Sums of squares for a spin-½ chain of period two with XX, YY, ZX and X terms

Each cell n ∈ ℤ has two spins ½, with Pauli matrices (Xₙ, Yₙ, Zₙ) and (X′ₙ, Y′ₙ, Z′ₙ), and

H = Σₙ [−X′ₙXₙ₊₁ − 1.5 Y′ₙYₙ₊₁ + 0.5 ZₙX′ₙ − 2 X′ₙ].

Bound the ground-state energy per cell, e, by writing H as a constant plus squares.

Bounds are rounded outwards (lower ones down, upper ones up), but values after ≈ are rounded to the nearest. Gaps come from the printed numbers.

Term by term, e ≥ −5. Anticommuting terms do better: (−1.5Y′₁Y₂ − 2X′₁)² = 6.25 and (−X′₁X₂ + 0.5Z₂X′₂)² = 1.25, so e ≥ −2.5 − √1.25 ≥ −3.619.

A square A†A has a nonnegative mean, and a Pauli string's lies in [−1, 1]. Write ≃ for equality once summed over translates.
A = 5 − 4X′₁ − 3Y′₁Y₂ has A†A = 50 − 40X′₁ − 30Y′₁Y₂.
B = 9 − 8X′₁X₂ + 4Z₂X′₂ has B†B = 161 − 144X′₁X₂ + 72Z₂X′₂ ≃ 161 + 72Z₁X′₁ − 144X′₁X₂.
The summand of H is then ≃ (1/20) A†A + (1/144) B†B − 521/144, so e ≥ −521/144 ≈ −3.6181. That does no better than the anticommuting sets.

Matrix-product states of bond dimension χ give e ≤ −3.569860 (χ = 2) and −3.569869 (χ = 4 to 32). From its unrounded means, the best has ⟨A†A⟩ = 0.28 and ⟨B†B⟩ = 4.92. With their weights these contribute 0.0140 + 0.0342 = 0.0482, which up to rounding is its excess over −521/144. The best product state found has −3.118034, which puts the correlation energy at about 0.451835. Gaps to −3.569869 below are fractions of that.

A semidefinite program finds the best squares built from all strings, of limited length, in a window of sites (ordered 1, 1′, 2, …), with leftover terms of H bounded by their size:

most factors | most sites spanned | window | strings | e ≥ | gap | time
1 | 1 | 4 | 13 | −3.736 | 37% | 0.01 s
1 | 1 | 12 | 37 | −3.736 | 37% | 0.02 s
2 | 2 | 4 | 40 | −3.5710 | 0.25% | 0.03 s
2 | 2 | 10 | 112 | −3.569875 | 0.0013% | 0.6 s
2 | 3 | 6 | 100 | −3.569871 | 0.00044% | 0.3 s

So −3.569871 ≤ e ≤ −3.569869. The lower bound comes from the row (2, 3, 6), by a separate certificate that is not printed.

uncertified mean | best row's optimum | trial state
X′ₙXₙ₊₁ | 0.945 | 0.945
Y′ₙYₙ₊₁ | 0.560 | 0.560
ZₙX′ₙ | −0.277 | −0.277
X′ₙ | 0.823 | 0.823